A two-dimensional exciton near a dielectric interface in a magnetic field

At the distance d = 3 begins a medium with 3 times the permittivity, so v = 1/r − 0.5/√(r² + 36). In excitonic units the relative motion in the continuum plane has H = −½∇² + V, with V = −v + 0.005r² for equal masses and zero pseudomomentum in a field B = 0.2. Enclose E, the third level with angular momentum m = 0.

Bounds are rounded outwards (lower ones down, upper ones up), and coefficients so as to raise the parabola. Gaps and percentages come from the printed numbers.

Near 0, v ≈ 1/r − 1/12, and far out v ≈ 0.5/r + 9/r³. Since V ≥ −1/r, the Coulomb level with two nodes, n = 5/2, gives E ≥ −1²/(2·2.5²) = −2/25. V is concave in r², so it lies below the parabola −0.1528 + 0.006319r² that touches at r = 6.7. Its frequency is ω = √0.012638, so E ≤ −0.1528 + 5ω ≤ 0.4093.

Some values, each from the unrounded v:
r | r·v | V | parabola
0.2 | 0.983 | −4.92 | −0.153
0.5 | 0.958 | −1.92 | −0.151
1 | 0.918 | −0.913 | −0.146
3 | 0.776 | −0.214 | −0.0959
4 | 0.723 | −0.101 | −0.0517
5 | 0.680 | −0.0110 | 0.00518
8 | 0.600 | 0.245 | 0.252
10 | 0.571 | 0.443 | 0.479
30 | 0.510 | 4.48 | 5.53

Temple's E ≥ ⟨H⟩ − variance/(ρ − ⟨H⟩) needs a floor ρ under all but three levels of m = 0. Counting nodes in a staircase below V gives ρ = 0.434.

Lehmann's and Ritz's bounds from (1 + (α − 2)r)exp(−αr), with a geometric sequence of α chosen afresh in each row. The moments (uncertified) are Ritz's, and the variance is that of the mixture with the highest Temple bound. Gaps are relative to the last ⟨v⟩.
functions | first α | ratio | ⟨r⟩ | ⟨v⟩ | variance | lower | upper | gap/⟨v⟩ | seconds, given the α
3 | 0.63 | 1.2 | 6.06 | 0.249 | 0.0098 | 0.183 | 0.232 | 0.18 | 0.03
4 | 0.7 | 1.3 | 5.52 | 0.267 | 0.0040 | 0.198 | 0.217 | 0.070 | 0.03
5 | 0.6 | 1.2 | 5.29 | 0.270 | 0.0016 | 0.2043 | 0.2104 | 0.023 | 0.04
7 | 0.7 | 1.2 | 5.31 | 0.270 | 1.8e-4 | 0.20833 | 0.20902 | 0.0026 | 0.06
10 | 0.6 | 1.2 | 5.31 | 0.270 | 3.5e-5 | 0.208814 | 0.208868 | 2.0e-4 | 0.07
14 | 0.4 | 1.2 | 5.30 | 0.270 | 2.4e-6 | 0.2088487 | 0.2088561 | 2.7e-5 | 0.09
19 | 0.2 | 1.2 | 5.30 | 0.270 | 4.7e-7 | 0.2088533 | 0.2088553 | 7.4e-6 | 0.2

So 0.2088533 ≤ E ≤ 0.2088553. Half of the variance comes from r < 10 with three functions, and from r < 7.4 with 19. Relative to ⟨v⟩, the earlier lower bound falls short of the best upper one by 107% (Coulomb).

Varying B:
B | parabola | lower | upper
0.07 | 0.1265 | 0.01931 | 0.01932
0.14 | 0.2772 | 0.11502 | 0.11504
0.2 | 0.4093 | 0.20885 | 0.20886
0.28 | 0.5885 | 0.34368 | 0.34371
0.56 | 1.2275 | 0.86312 | 0.86330